The one-dimensional soft-Coulomb model of [H–Li–H]⁺

Four electrons on a continuous line repel by w(r) = 1/√(r² + 0.25), in atomic units. Fixed nuclei of charges 1, 3 and 1 at x = −3.25, 0.75 and 3.25 attract each with v(x) = −1/√((x + 3.25)² + 0.25) − 3/√((x − 0.75)² + 0.25) − 1/√((x − 3.25)² + 0.25). E is the lowest singlet, and E′ the lowest triplet. Nuclear repulsion is not included.

Bounds, including those on v and orbital energies, are rounded outwards (lower ones down, upper ones up). Gaps come from the printed numbers.

Cutting the line at ±9 with Neumann conditions can only lower E, and v ≥ −0.618 outside. With one, two, three or four electrons out there, their repulsion dropped and the rest bounded as below, the energy is at least −10.175 − 0.618 = −10.793, −8.464 − 2 × 0.618 = −9.700, −4.939 − 3 × 0.618 = −6.793 or −4 × 0.618 = −2.472. So a lower bound for |x| < 9 holds on the whole line, up to −10.793.

At the nuclei, v(−3.25) = −2 − 3/√16.25 − 1/√42.5 = −2.898, v(0.75) = −1/√16.25 − 6 − 1/√6.5 = −6.640 and v(3.25) = −1/√42.5 − 3/√6.5 − 2 = −3.330. Inside the cuts, orbitals 1 to 5 have energies of at least −4.939, −2.899, −2.365, −2.115, −1.616. Dropping w gives E ≥ −2 × 4.939 − 2 × 2.899 = −15.676.

A preliminary trial state gives E ≤ −11.55. Bazley's inequality w ≥ P[P(w + c)⁻¹P]⁻¹P − c holds for any projection P and shift c > 0. If P keeps the orbital products with energy under the cutoff −11.55 + 6c, all others stay at or above −11.55, and a finite matrix gives the bound. Projected singly, the pairs in the orbitals (1,1,2,2), even or odd under exchange, would trade means for harmonic means:
pair | number | ⟨w⟩ | 1/⟨1/(w + 0.2)⟩ − 0.2
(1,1) even | 1 | 1.456 | 1.323
(1,2) odd | 3 | 0.855 − 0.127 ≈ 0.728 | 0.631
(1,2) even | 1 | 0.855 + 0.127 ≈ 0.982 | 0.767
(2,2) even | 1 | 0.924 | 0.683
First order is about −15.676 + 1.456 + 3 × 0.728 + 0.982 + 0.924 ≈ −10.130. The cutoff −10.35 keeps 137 singlets and gives −11.644. The best trial state's main configurations in the first eight orbitals have these uncertified weights.
orbitals | energy | in that matrix's lowest state | in the best trial state
(1,1,2,4) | −2 × 4.939 − 2.899 − 2.115 = −14.892 | 0.5221 | 0.5161
(1,1,3,4) | −2 × 4.939 − 2.365 − 2.115 = −14.358 | 0.2188 | 0.2179
(1,1,3,3) | −2 × 4.939 − 2 × 2.365 = −14.608 | 0.0689 | 0.0694
(1,1,4,4) | −2 × 4.939 − 2 × 2.115 = −14.108 | 0.0563 | 0.0574
(1,1,2,3) | −2 × 4.939 − 2.899 − 2.365 = −15.142 | 0.0337 | 0.0332
(1,1,3,5) | −2 × 4.939 − 2.365 − 1.616 = −13.859 | 0.0293 | 0.0296
(1,1,4,5) | −2 × 4.939 − 2.115 − 1.616 = −13.609 | 0.0227 | 0.0236
all others | – | 0.0482 | 0.0528

Rayleigh–Ritz with walls at ±9 gives upper bounds, and gaps are relative to w's effect, 4.10.
c | cutoff | Neumann states | lower | upper | gap | time
0.2 | −10.35 | 137 | −11.644 | −11.555 | 2.2% | 90 ms
0.5 | −8.55 | 385 | −11.606 | −11.567 | 0.95% | 0.20 s
1 | −5.55 | 1565 | −11.586 | −11.572 | 0.34% | 1.5 s
So −11.586 ≤ E ≤ −11.572. Removing electrons in turn (the least spin is lowest, by Lieb–Mattis) leaves [H–Li–H]²⁺ in [−10.169, −10.158], costing 1.403 to 1.428, then [H–Li–H]³⁺ in [−8.46347, −8.46342], costing 1.69453 to 1.70558, then [H–Li–H]⁴⁺ in [−4.93806, −4.93805], costing 3.52536 to 3.52542.

The same method encloses the other state.
state | bound without w (inside the cuts) | main orbitals and weight | lower | upper | minus E
lowest triplet | −15.142 | (1,1,2,4), 46% | −11.594 | −11.569 | [−0.022, 0.017]

Moving the three nuclei gives:
spacings | nuclear repulsion | that plus E | E′ − E (≥ 0 by Lieb–Mattis)
3, 1.5 | 3w(1.5) + 3w(3) + w(4.5) = 3.1046 | [−9.415, −9.388] | [0, 0.048]
3.5, 2 | 3w(2) + 3w(3.5) + w(5.5) = 2.4848 | [−9.494, −9.468] | [0, 0.031]
4, 2.5 | 3w(2.5) + 3w(4) + w(6.5) = 2.0743 | [−9.512, −9.497] | [0, 0.017]
4.5, 3 | 3w(3) + 3w(4.5) + w(7.5) = 1.7820 | [−9.537, −9.497] | [0, 0.040]
5.5, 4 | 3w(4) + 3w(5.5) + w(9.5) = 1.3925 | [−9.532, −9.490] | [0, 0.055]